Ground-space overlaps and the gap of a 4-state chain with a matrix-product ground state

On an infinite chain with the states |0⟩, |1⟩, |2⟩, |3⟩, Ω has amplitudes ⋯A(s₁)A(s₂)⋯, where
A(0) = [[0,0], [0,1]]
A(1) = [[0,0], [1,1]]
A(2) = [[2,1], [−1,2]]
A(3) = [[0,1], [0,1]]
In H = Σhᵢ, each h projects 2 adjacent sites on the kernel of their density matrix in Ω. Bound the bulk gap Δ.

All bounds are rounded outwards (lower ones down, upper ones up). Percentages come from the printed bounds.

The entries of A(s₁)A(s₂) give the 2-site states that occur in Ω:
(1,1): |21⟩ + 3|22⟩ + |31⟩ − |32⟩
(1,2): |20⟩ + |21⟩ + 4|22⟩ + 3|23⟩ + |30⟩ + |31⟩ + 2|32⟩ + |33⟩
(2,1): |01⟩ − |02⟩ + |11⟩ + |12⟩ + 2|21⟩ − 4|22⟩ + |31⟩ − |32⟩
(2,2): |00⟩ + |01⟩ + 2|02⟩ + |03⟩ + |10⟩ + |11⟩ + 3|12⟩ + 2|13⟩ + 2|20⟩ + 2|21⟩ + 3|22⟩ + |23⟩ + |30⟩ + |31⟩ + 2|32⟩ + |33⟩
They span 4 of 16 dimensions. Products of length 1 span all 2×2 matrices and 2 sites have exactly 4 zero-energy states. So on any longer stretch those differ only by their end indices, and Ω is the infinite chain's only one.

Lower bounds. Let εₘ be the least nonzero level of m consecutive terms with open ends. Terms more than 1 apart commute, so their products are ≥ 0, and ‖h‖ ≤ 1. Squaring the block and adding its translates, as Knabe did, then gives Δ ≥ (mεₘ − 1)/(m − 1), which no length below makes positive. A semidefinite program also finds a γ for which H² − γH splits into positive m-term pieces and positive distant products, so Δ ≥ γ.
m | largest matrix | εₘ ≥ | unknowns in the program | γ | seconds
2 | 64 | 0.1522 | 78 | fails (≈ −0.11) | 0.05
3 | 256 | 0.0867 | 1830 | 0.0106 | 4
4 | 1024 | 0.0598 | – | not run | 0.9

The transfer map E(X) = ΣA(s)XA(s)ᵀ is [[4,2,2,2], [−2,4,−1,3], [−2,−1,4,3], [2,−1,−1,7]] on X₁₁,X₁₂,X₂₁,X₂₂. From (x − 5)(x − 8)(x² − 6x + 23) = 0 its top eigenvalue is λ = 8, with left eigenvector L = diag(1, 2) and right R = [[11,4], [4,14]]. The next in modulus is 5, so the correlation length is 2.13.

Inner products of n-site ground states are entries of Eⁿ:
E²: [[12,12,12,34], [−8,10,−15,26], [−8,−15,10,26], [26,−6,−6,47]]
E³: [[68,26,26,334], [30,13,−112,151], [30,−112,13,151], [222,−13,−13,345]]
E⁴: [[836,−120,−120,2630], [620,73,−552,820], [620,−552,73,820], [1630,60,60,2781]]
E⁵: [[9084,−1318,−1318,19362], [5078,1264,−1861,5543], [5078,−1861,1264,5543], [11842,659,659,23087]]
They fix δ = ‖G_XY G_YZ − G_XYZ‖, where G projects on the zero-energy states of adjacent stretches X, Y, Z. Following Fannes, Nachtergaele and Werner, cover the chain by blocks XY of m terms, s = |X| = |Z| sites apart. Each is at least εₘ(1 − G), and those projectors add up to an operator with gap at least 1 − 2δ. Averaging over the s placements gives Δ ≥ (s/m)εₘ(1 − 2δ):
2+1+2 sites: δ ≤ 0.889, no bound
2+2+2 sites: δ ≤ 0.676, no bound
3+2+3 sites: δ ≤ 0.696, no bound
Longer blocks need no diagonalization, as H_XYZ ≥ (H_XY + H_YZ)/2 has at least (1 − δ)/2 times the gap of its parts. On 2+3+2 sites δ ≤ 0.429, so ε₆ ≥ 0.0170. On 3+4+3 sites δ ≤ 0.263, so ε₉ ≥ 0.00626. Then 5+5+5 sites have δ ≤ 0.133, so Δ ≥ (5/9)·0.00626·0.734 ≥ 0.00255.
Nachtergaele's martingale method instead sorts an excitation by the leftmost site Z at which it leaves the ground space. If YZ has n sites and m terms, X is infinite and δ√n < 1, then Δ ≥ εₘ(1 − δ√n)²/m:
∞+2+1 sites: δ ≤ 0.629, δ√3 ≤ 1.09, no bound
∞+3+1 sites: δ ≤ 0.4, δ√4 ≤ 0.8, Δ ≥ 0.0867·0.2²/3 ≥ 0.00115
∞+4+1 sites: δ ≤ 0.237, δ√5 ≤ 0.53, Δ ≥ 0.0598·0.47²/4 ≥ 0.00330

One site has density matrix [[14,18,24,14], [18,33,21,18], [24,21,88,35], [14,18,35,21]]/156. A single mode Σₓe^(ikx)(Oₓ − ⟨O⟩)Ω is orthogonal to Ω, so Δ is at most its energy f/S, where f and S are the Fourier sums over all x of ⟨O₀†HOₓ⟩ and of the connected Cₓ = ⟨O₀†Oₓ⟩. Cₓ and S come from unrounded values. The 9 best distinct bounds from the |s⟩⟨t|, with k the best multiple of π/2 or π/3 for each O:
O | ⟨O⟩ | C₀, C₁, C₂ | f | k | S | Δ ≤
|1⟩⟨0| | 3/26 | 155/2028, 3/2704, 51/10816 | 0.0742 − 0.0168 cos k | 0 | 0.0928 | 0.619
|1⟩⟨1| | 11/52 | 451/2704, −99/5408, 0.00483 | 0.1520 − 0.05890 cos k | 0 | 0.1676 | 0.556
|1⟩⟨2| | 7/52 | 0.546, 125/1352, 0.0375 | 0.606 + 0.00909 cos k | 0 | 0.887 | 0.694
|1⟩⟨3| | 3/26 | 41/338, 21/1352, 0.0101 | 0.13674 − 0.0045963 cos k | 0 | 813/4394 | 0.715
|2⟩⟨0| | 2/13 | 67/1014, 5/338, 37/64896 | 0.03809 − 0.006939 cos k | 0 | 0.1018 | 0.307
|2⟩⟨1| | 7/52 | 523/2704, 125/1352, 0.0375 | 0.0699 − 0.00562 cos k | 0 | 0.534 | 0.121
|2⟩⟨2| | 22/39 | 374/1521, 0.0147, 0.0226 | 0.2315 − 0.06059 cos k | 0 | 0.3321 | 0.515
|2⟩⟨3| | 35/156 | 0.0843, −55/24336, −0.00877 | 0.06854 − 0.01279 cos k | π/3 | 0.1086 | 0.573
|3⟩⟨1| | 3/26 | 67/338, 21/1352, 0.0101 | 0.2494 − 0.08064 cos k | 0 | 0.2619 | 0.645
Optimizing a plane wave of one tensor that replaces the A's on 1, 2, 3, 4 sites (12, 48, 192, 768 parameters, 4 s) gives Δ ≤ 0.0301, 0.0285, 0.0281, 0.0280 at k = 0.

So 0.0106 ≤ Δ ≤ 0.0280, a width of 62% of the upper bound. Overlapping blocks reach 9.1% of the upper bound, and the martingale method 12%.